Two spinless fermions in a harmonic trap with a barrier, in one dimension

Two spinless fermions (ħ = m = 1) move in the continuum on the whole line, in the potential v(x) = 0.25x² + exp(−(x − 0.25)²). They have the Rydberg-dressed repulsion w(r) = 2/[1 + (r/2)⁶]. E is the lowest level, and E′ the second level.

Bounds, including those on v and orbital energies, are rounded outwards (lower ones down, upper ones up). Gaps come from the printed numbers.

Cutting the line at ±7 with Neumann conditions can only lower E, and v ≥ 12.250 outside. With one or two particles out there, their repulsion dropped and the rest bounded as below, the energy is at least 0.891 + 12.250 = 13.141 or 2 × 12.250 = 24.500. So a lower bound for |x| < 7 holds on the whole line, up to 13.141.

Inside the cuts, orbitals 1 to 6 have energies of at least 0.891, 1.331, 2.009, 2.665, 3.349, 4.039. Dropping w gives E ≥ 0.891 + 1.331 = 2.222.

A preliminary trial state gives E ≤ 2.76. Bazley's inequality w ≥ P[P(w + c)⁻¹P]⁻¹P − c holds for any projection P and shift c > 0. If P keeps the orbital products with energy under the cutoff 2.76 + c, all others stay at or above 2.76, and a finite matrix gives the bound. For the orbitals (1,2) alone, ⟨w⟩ ≈ 1.200 − 0.376 ≈ 0.824 would become 1/2.419 − 0.1 ≈ 0.313 at c = 0.1. The cutoff 2.86 keeps one state and gives 2.536. The best trial state's main configurations in the first eight orbitals have these uncertified weights.
orbitals | energy | in that matrix's lowest state | in the best trial state
(1,2) | 0.891 + 1.331 = 2.222 | 1.0000 | 0.8204
(2,3) | 1.331 + 2.009 = 3.340 | left out | 0.1291
(1,4) | 0.891 + 2.665 = 3.556 | left out | 0.0301
(1,3) | 0.891 + 2.009 = 2.900 | left out | 0.0188
(3,4) | 2.009 + 2.665 = 4.674 | left out | 0.0005
(2,5) | 1.331 + 3.349 = 4.680 | left out | 0.0003
(1,6) | 0.891 + 4.039 = 4.930 | left out | 0.0002
all others | – | under 0.0005 | 0.0006

Rayleigh–Ritz with walls at ±7 gives upper bounds, and gaps are relative to w's effect, 0.532.
c | cutoff | Neumann states | lower | upper | gap | time
0.1 | 2.86 | 1 | 2.53 | 3.05 | 98% | 20 ms
1 | 3.76 | 4 | 2.747 | 2.759 | 2.3% | 30 ms
3 | 5.76 | 12 | 2.7528 | 2.7562 | 0.64% | 30 ms
7 | 9.76 | 41 | 2.75398 | 2.75438 | 0.075% | 30 ms
15 | 17.76 | 146 | 2.754039 | 2.754059 | 0.0038% | 50 ms
So 2.754039 ≤ E ≤ 2.754059. The trial state has ⟨w⟩ ≈ 0.329 and largest natural occupations 0.993, 0.993, 0.007, 0.007.

The same method encloses the other states.
state | bound without w (inside the cuts) | main orbitals and weight | lower | upper | minus E
second level | 2.900 | (1,3), 69% | 3.6249934 | 3.6249965 | [0.8709344, 0.8709575]
third level | 3.340 | (2,3), 56% | 4.0553453 | 4.0553486 | [1.3012863, 1.3013096]

Other repulsions give:
w | E | E′ − E
0.2/[1 + (r/2)⁶] | [2.30213, 2.30215] | [0.70486, 0.70489]
0.5/[1 + (r/2)⁶] | [2.40683, 2.40685] | [0.74434, 0.74437]
1/[1 + (r/2)⁶] | [2.55028, 2.55029] | [0.80248, 0.80250]
3/[1 + (r/2)⁶] | [2.89302, 2.89304] | [0.89622, 0.89626]